A particle in a convex hexagon

The vertices are A(0, 0), B(4, 0), C(5, 1), D(5, 2), E(4, 4) and F(0, 4). Bound the lowest eigenvalue λ of the continuum −∇² with hard walls.

Bounds are rounded outwards (lower ones down, upper ones up), and mean energies are rounded up. Gaps and errors come from the printed bounds.

Each side has a linear function d that vanishes on it, and a point's distance from it is d/|∇d|.

side | function | length | value at (2, 2) | length/distance
AB | d₁ = y | 4 | 2 | 2
BC | d₂ = y + 4 − x | √2 | 4 | 1/2
CD | d₃ = 5 − x | 1 | 3 | 1/3
DE | d₄ = 12 − 2x − y | √5 | 6 | 5/6
EF | d₅ = 4 − y | 4 | 2 | 2
FA | d₆ = x | 4 | 2 | 2

The area is S = 18.5, the perimeter P = 16.650, and the last column adds up to Q = 7.6667. As d₁ + d₅ = 4, the inradius is R ≤ 4/(1 + 1) ≤ 2.000. With j = 2.4048255… the first zero of J₀, the classical inequalities for convex regions give:

name | inequality | bound
Hersch | λ ≥ (π/2R)² | 0.6168
Makai | λ ≥ (πP/4S)² | 0.4996
Faber–Krahn | λ ≥ πj²/S | 0.9820
Pólya–Szegő | λ ≤ j²Q/2S | 1.199
Pólya | λ ≤ (πP/2S)² | 1.999

Next, |∇ψ|² = (∂yψ)² + (∂xψ)². The longest chords in these directions are 4×(0, 1) (between F and A) and 5×(1, 0) (between D and (0, 2)). On a chord t×v, the squared derivative along v costs at least π²/t², so λ ≥ π²(1/16 + 1/25) ≥ 1.011.

Barta's bound is the infimum of −∇²φ/φ for a positive φ. With φ = d₁ d₃^0.8 d₄^0.2 d₅^0.9 d₆ that ratio is

0.16/d₃² + 0.8/d₄² + 0.09/d₅² + 0.4/(d₁d₄) + 1.8/(d₁d₅) − 0.64/(d₃d₄) + 1.6/(d₃d₆) − 0.36/(d₄d₅) + 0.8/(d₄d₆).

Exact Bernstein coefficients on 14 triangles show it to be at least 0.801. At (2.5, 2), where d = (2, 3.5, 2.5, 5, 2, 2.5), it is 0.8029. This bound is below Faber–Krahn's.

Crouzeix–Raviart elements prove λ₂ ≥ 2.33, so Temple's bound is mean − variance/(2.33 − mean). The trial states are d₁d₂d₃d₄d₅d₆ times a polynomial. The mean energy and variance below belong to the polynomial that is best for Temple, and Rayleigh's upper bound has its own.

degree | terms | mean | variance | Temple | Rayleigh | gap/Rayleigh | time
0 | 1 | 1.422 | 1.024 | 0.294 | 1.422 | 79% | 5 ms
1 | 3 | 1.1883 | 0.211 | 1.003 | 1.155 | 13% | 7 ms
2 | 6 | 1.255 | 0.252 | 1.020 | 1.103 | 7.5% | 8 ms
4 | 15 | 1.3061 | 0.2684 | 1.043 | 1.072 | 2.7% | 10 ms
6 | 28 | 1.2875 | 0.250 | 1.047 | 1.064 | 1.6% | 20 ms
8 | 45 | 1.2751 | 0.238 | 1.049 | 1.0604 | 1.1% | 40 ms

Lehmann–Goerisch with 566 quintic finite-element functions gives 1.058629 ≤ λ ≤ 1.058631. Measured from the latter, Temple's error at degree 8 is about 5.4 times Rayleigh's. At D, with 153.4°, ψ grows as r^1.17, but these polynomials as r².